¹²¹Ce in the d5/2–g7/2 shell model with pairing and quadrupole forces

¹²¹Ce is modelled as eight protons and 13 neutrons outside an inert ¹⁰⁰Sn core, in the finite basis of the orbits 1d5/2 and 0g7/2 at ε = 0 and 0.2 MeV. They interact only through isovector pairing of time-reversed states, with G = 0.2 MeV (so that a J = 0 pair in one orbit gains (j + ½)G), and the force −0.02 MeV·(r₁r₂/b²)² P₂(cos θ₁₂) between distinct nucleons, for oscillator orbitals of length b. Bound the ground-state energy E, the lowest of 3,625 levels.

After allowing for any numerical error, bounds are rounded outwards (lower ones down, upper ones up). Gaps come from the printed numbers, and each set of other percentages is rounded to sum to 100%, counting any unlisted rest.

Diagonal elements of the interaction V, in MeV:
d5/2–d5/2, J = 0…5: −0.74, −0.09, −0.01, 0.06, 0.07, −0.05
d5/2–g7/2, J = 1…6: −0.12, −0.05, 0.01, 0.08, 0.06, −0.06 (T = 0) and −0.12, −0.06, 0.02, 0.06, 0.06, −0.05 (T = 1)
g7/2–g7/2, J = 0…7: −0.94, −0.12, −0.07, −0.01, 0.05, 0.08, 0.05, −0.07
Between J = 0 pairs in d5/2, g7/2, V ≈ [−0.74, −0.70; −0.70, −0.94].

Average over all determinants of protons (d5/2)⁶ (g7/2)², neutrons (d5/2)⁶ (g7/2)⁷. Pair counts times means of the unrounded V, isospin 0 then 1, are 21·(−0.0198) + 45·(−0.0123) for d5/2–d5/2, 27·(−0.0017) + 81·0.0017 for d5/2–g7/2 and 7.875·(−0.0160) + 28.125·(−0.0080) for g7/2–g7/2. With Σε = 1.8, this centroid gives E ≤ 0.58.

H is the sum over 210 pairs of V + (ε₁ + ε₂)/20, whose lowest eigenvalues, with their (J, T), are at least −1.542 (0, 1), −0.142 (1, 0), −0.121 (0, 1), −0.113 (1, 1) and −0.104 (1, 0). So E ≥ 210·(−1.542) ≥ −323.82. By Sasaki's bound one pair state holds at most (21 − 1)/2 = 10 pairs, so filling the multiplets gives E ≥ 30·(−1.542) + 30·(−0.142) + 30·(−0.121) + 90·(−0.113) + 30·(−0.104) ≥ −67.44.

Minimizing ⟨H⟩ over two-body density matrices that obey necessary conditions gives a lower bound. Coupled to good angular momentum, the matrix has 43 entries, with ⟨T²⟩ ≥ 35/4. D, Q and G require ⟨O†O⟩ ≥ 0 for O = aa, a†a† and a†a, and T1 and T2 require ⟨O†O + OO†⟩ ≥ 0 for a†a†a† and a†a†a, in blocks labelled by the rank and isospin of O. Where a row's optimum clearly violates a block not yet imposed, one is named. The last row gives up isospin averaging, to fix exactly Z = 8 valence protons.
conditions | blocks, largest size | E ≥ | gap | violated eigenvalue | time
D | 14, 3 | −323.82 | 12050% | G(1, 0): −14 | 10 ms
DQ | 28, 3 | −31.27 | 1093% | G(1, 0): −1.3 | 30 ms
DG | 30, 4 | −5.32 | 121% | Q(4, 0): −0.23 | 40 ms
DQG | 44, 4 | −3.61 | 57% | T2(5/2, 1/2): −0.11 | 50 ms
+T1 | 63, 17 | −3.61 | 57% | T2(5/2, 1/2): −0.11 | 0.1 s
+T2 | 84, 49 | −3.02 | 35% | – | 0.7 s
+sharp Z | 88, 97 | −2.49 | 15% | – | 12 s
From above, Hartree–Fock (0.1 s) gives −0.08 and diagonalization (3,625 states, 0.7 s) gives −2.09. So −2.49 ≤ E ≤ −2.09 MeV, with the lower bound from the +sharp Z row, whose own certificate isn't printed. Gaps to that upper bound are shares of 2.67 MeV, the trial state's gain below the centroid.

In the trial state, the DQG certificate's squares make up its gap of 1.52 MeV (G 56%, Q 44%). Of its 16 G blocks, these matter most. Listed, from unrounded values, are the lowest eigenvalue at the DQ optimum, the MeV lost if the block is dropped, its squares' value in the trial state, and the main transitions in its leading square.
block | eigenvalue | loss | value | transitions
(1, 0) | −1.30 | 1.1 | 0.13 | 45% g7/2→d5/2, 23% d5/2→g7/2, 17% g7/2→g7/2
(3, 0) | −1.30 | 0.99 | 0.16 | 49% g7/2→g7/2, 27% g7/2→d5/2, 20% d5/2→g7/2
(6, 0) | −1.24 | 0.59 | 0.10 | 63% g7/2→d5/2, 37% d5/2→g7/2
(5, 0) | −1.30 | 0.52 | 0.11 | 93% d5/2→d5/2, 4% g7/2→d5/2
(7, 0) | −1.30 | 0.38 | 0.28 | 100% g7/2→g7/2
(2, 0) | −1.24 | 0.23 | 0.03 | 66% g7/2→d5/2, 34% d5/2→g7/2

The orbits' occupations (uncertified), and the number of pairs in the fullest J = 0 isotriplet, with I the total spin:
optimum | d5/2 | g7/2 | pairs | ⟨I²⟩
DQ | 9.17 | 11.83 | 22.50 | −452.1
DQG | 9.34 | 11.66 | 4.27 | 0.0
+T1 | 9.34 | 11.66 | 4.27 | 0.0
+T2 | 9.58 | 11.42 | 4.06 | 0.5
Hartree–Fock | 10.00 | 11.00 | 2.33 | 32.8
diagonalization | 9.85 | 11.15 | 3.67 | 15.8
The +T2 optimum is still no state, as an odd number of nucleons has ⟨I²⟩ ≥ 3/4.

Neighbouring nuclei, with the same H, have these two lower bounds and upper bound:
nucleus | DQG | +T2, proton number fixed exactly | E ≤
¹¹⁹Ce | −6.10 | −4.52 | −3.61
¹²⁰Ce | −4.92 | −3.78 | −3.69
¹²¹Ce | −3.61 | −2.49 | −2.09
Removing a neutron from ¹²¹Ce changes E by −1.69 to −1.20 MeV.